Choosing moments to bound the energy of a star with 4 arms in the extended Hubbard model

The five sites have one orbital each, and the four bonds are 1–2, 1–3, 1–4 and 1–5. The Hamiltonian is H = −t Σ hᵢⱼ + U Σ nᵢ↑nᵢ↓ + V Σ (nᵢ − 1)(nⱼ − 1), where hᵢⱼ = Σσ (c†ᵢσ cⱼσ + h.c.) hops along a bond. Here t = 1, U = 4 and V = 2 on the bonds, so energies are in units of t.

E₀ is the lowest energy of this finite lattice model with three electrons. Which of 10 families of constraints raise a lower bound on it most cheaply?

Bounds are rounded outwards (lower ones down, upper ones up). Unless stated otherwise, gaps and percentages come from the printed numbers.

The one-electron levels are ±2 and 0 (three times), so three free electrons leave an open shell, with one in the three orbitals at 0, at a total of −4.00. With the interaction, the best determinant found gives E₀ ≤ −4.23345, and a numerical eigenvector of spin 1/2 over 50 determinants gives E₀ ≤ −4.28929. Their difference, 0.05584, serves as the correlation energy.

A ground state chosen with total Sᶻ = ½ makes the matrix ⟨A†B⟩ positive semidefinite for A, B in any list of operators, and has ⟨A†(Σnᵢ − 3)⟩ = ⟨A†(Sᶻ − ½)⟩ = 0, so the least ⟨H⟩ under these conditions is a lower bound. The first list has 1, cᵢσ, nᵢ, nᵢ↑nᵢ↓, cᵢ↑cᵢ↓, the spins Sᵢ and their adjoints. Operators that lead to an impossible sector are set to annihilate the state. Averaging over the 24 permutations of the sites that preserve H leaves 29 unknown moments, and the bound is −4.47214.

At site 1 the equations of motion are
  [c₁↑, H] = −c₂↑ − c₃↑ − c₄↑ − c₅↑ + 4n₁↓c₁↑ + φc₁↑,
  [n₁↓c₁↑, H] = 4n₁↓c₁↑ + φn₁↓c₁↑ − (n₁↓c₂↑ − S⁻₁c₂↓ + c†₂↓c₁↑c₁↓) − (n₁↓c₃↑ − S⁻₁c₃↓ + c†₃↓c₁↑c₁↓) − (n₁↓c₄↑ − S⁻₁c₄↓ + c†₄↓c₁↑c₁↓) − (n₁↓c₅↑ − S⁻₁c₅↓ + c†₅↓c₁↑c₁↓),
where φ = 2(n₂ − 1) + 2(n₃ − 1) + 2(n₄ − 1) + 2(n₅ − 1) is the potential of the other sites.
They suggest some of these 10 candidates, each taken together with adjoints, spin-rotated images and i ↔ j:
- Hubbard operators: nᵢ↓cᵢ↑ on the 5 sites
- bond hops: c†ᵢσ cⱼσ′ on the 4 bonds
- bond pairs: cᵢσ cⱼσ′ on the 4 bonds
- spin-dressed electrons: Sᶻᵢcⱼ↑ + S⁻ᵢcⱼ↓ on the 4 bonds
- charge-dressed electrons: nᵢcⱼ↑ on the 4 bonds
- spin-3/2 operators: S⁺ᵢcⱼ↓ on the 4 bonds
- assisted hops: Σσ (nᵢ,−σ − ½)c†ᵢσ cⱼσ on the 4 bonds
- distant spin dressings: Sᶻᵢcₖ↑ + S⁻ᵢcₖ↓ on the 6 pairs i, k two bonds apart
- distant charge dressings: nᵢcₖ↑ on the 6 pairs i, k two bonds apart
- three-site density matrices: ρ ⪰ 0 on the 6 connected triples

Each round tries every candidate left. The table gives the share of the remaining gap that it closes, and in brackets the moments that it adds. Of those that close at least 2% and a third of the round's largest share, the best per added moment is kept. A row ends when its family is kept. We stop after three rounds. Figures for sets whose bounds aren't printed use unrounded values.

candidate | round 1 | round 2 | round 3
Hubbard operators | 91% (10)
bond hops | 89% (18) | 11% (14) | 74% (9)
bond pairs | 20% (11) | 8% (7) | 6% (5)
spin-dressed electrons | 0% (17) | 66% (15)
charge-dressed electrons | 0% (16) | 6% (14) | 38% (15)
spin-3/2 operators | 0% (21) | 73% (20) | 91% (11)
assisted hops | 0% (20) | 0% (13) | 6% (13)
distant spin dressings | 0% (16) | 35% (15) | 72% (22)
distant charge dressings | 0.2% (16) | 1% (14) | 15% (23)
three-site density matrices | 92% (106) | 71% (96) | 99% (81)

round | added | moments | largest block | seconds for the kept set | E₀ ≥ | gap/correlation energy
1 | Hubbard operators | 39 | 5 | 0.05 | −4.30519 | 28%
2 | spin-dressed electrons | 54 | 6 | 0.05 | −4.29465 | 9.6%
3 | spin-3/2 operators | 65 | 8 | 0.2 | −4.28977 | 0.86%

The spin-3/2 operators work together with the Hubbard operators: they raise the bound by under 0.001 in round 1, but by 0.012 in round 2. Once the Hubbard operators are in, the gain from three-site density matrices falls from 0.169 to 0.011. Leaving one family out of the final set multiplies its gap by 396 (Hubbard operators), 9.2 (spin-dressed electrons) and 11 (spin-3/2 operators).

Here are some uncertified moments of the optima found, beside the symmetry-averaged trial state's. Spin correlations are left out where the energy needn't fix them yet.

moment | round 1 | round 2 | round 3 | trial state
⟨n₁⟩ | 1.496 | 1.503 | 1.506 | 1.507
⟨n₂⟩ | 0.376 | 0.374 | 0.373 | 0.373
⟨n₁↑n₁↓⟩ | 0.559 | 0.560 | 0.562 | 0.563
⟨n₂↑n₂↓⟩ | 0.005 | 0.006 | 0.006 | 0.006
⟨h₁₂⟩ | 0.848 | 0.845 | 0.843 | 0.842
⟨S₁·S₂⟩ | – | −0.076 | −0.077 | −0.077

The mean occupations per one-electron orbital, each rounded on its own, are:

level | round 1 | round 2 | round 3 | trial state
−2.000 | 1.836 | 1.835 | 1.834 | 1.834
0.000 | 0.341 | 0.340 | 0.339 | 0.339
2.000 | 0.141 | 0.146 | 0.149 | 0.149

With the multipliers checked in interval arithmetic, the families kept give −4.28977 ≤ E₀ ≤ −4.28929. For other values of V, here is the bracket with the first list and Hubbard operators, and the share of it that one more family closes.

V | 0 | 0.5 | 1 | 4
E₀ ≤ | −3.011 | −3.030 | −3.208 | −8.917
E₀ ≥ | −3.125 | −3.108 | −3.258 | −8.928
bond hops | 27% | 25% | 23% | 49%
bond pairs | 23% | 24% | 20% | 33%
spin-dressed electrons | 71% | 64% | 57% | 91%
charge-dressed electrons | 34% | 18% | 8% | 83%
spin-3/2 operators | 51% | 52% | 58% | 65%
assisted hops | 0.4% | 0% | 0% | 40%
distant spin dressings | 39% | 38% | 34% | 0%
distant charge dressings | 3% | 1% | 1% | 36%
three-site density matrices | 70% | 67% | 66% | 88%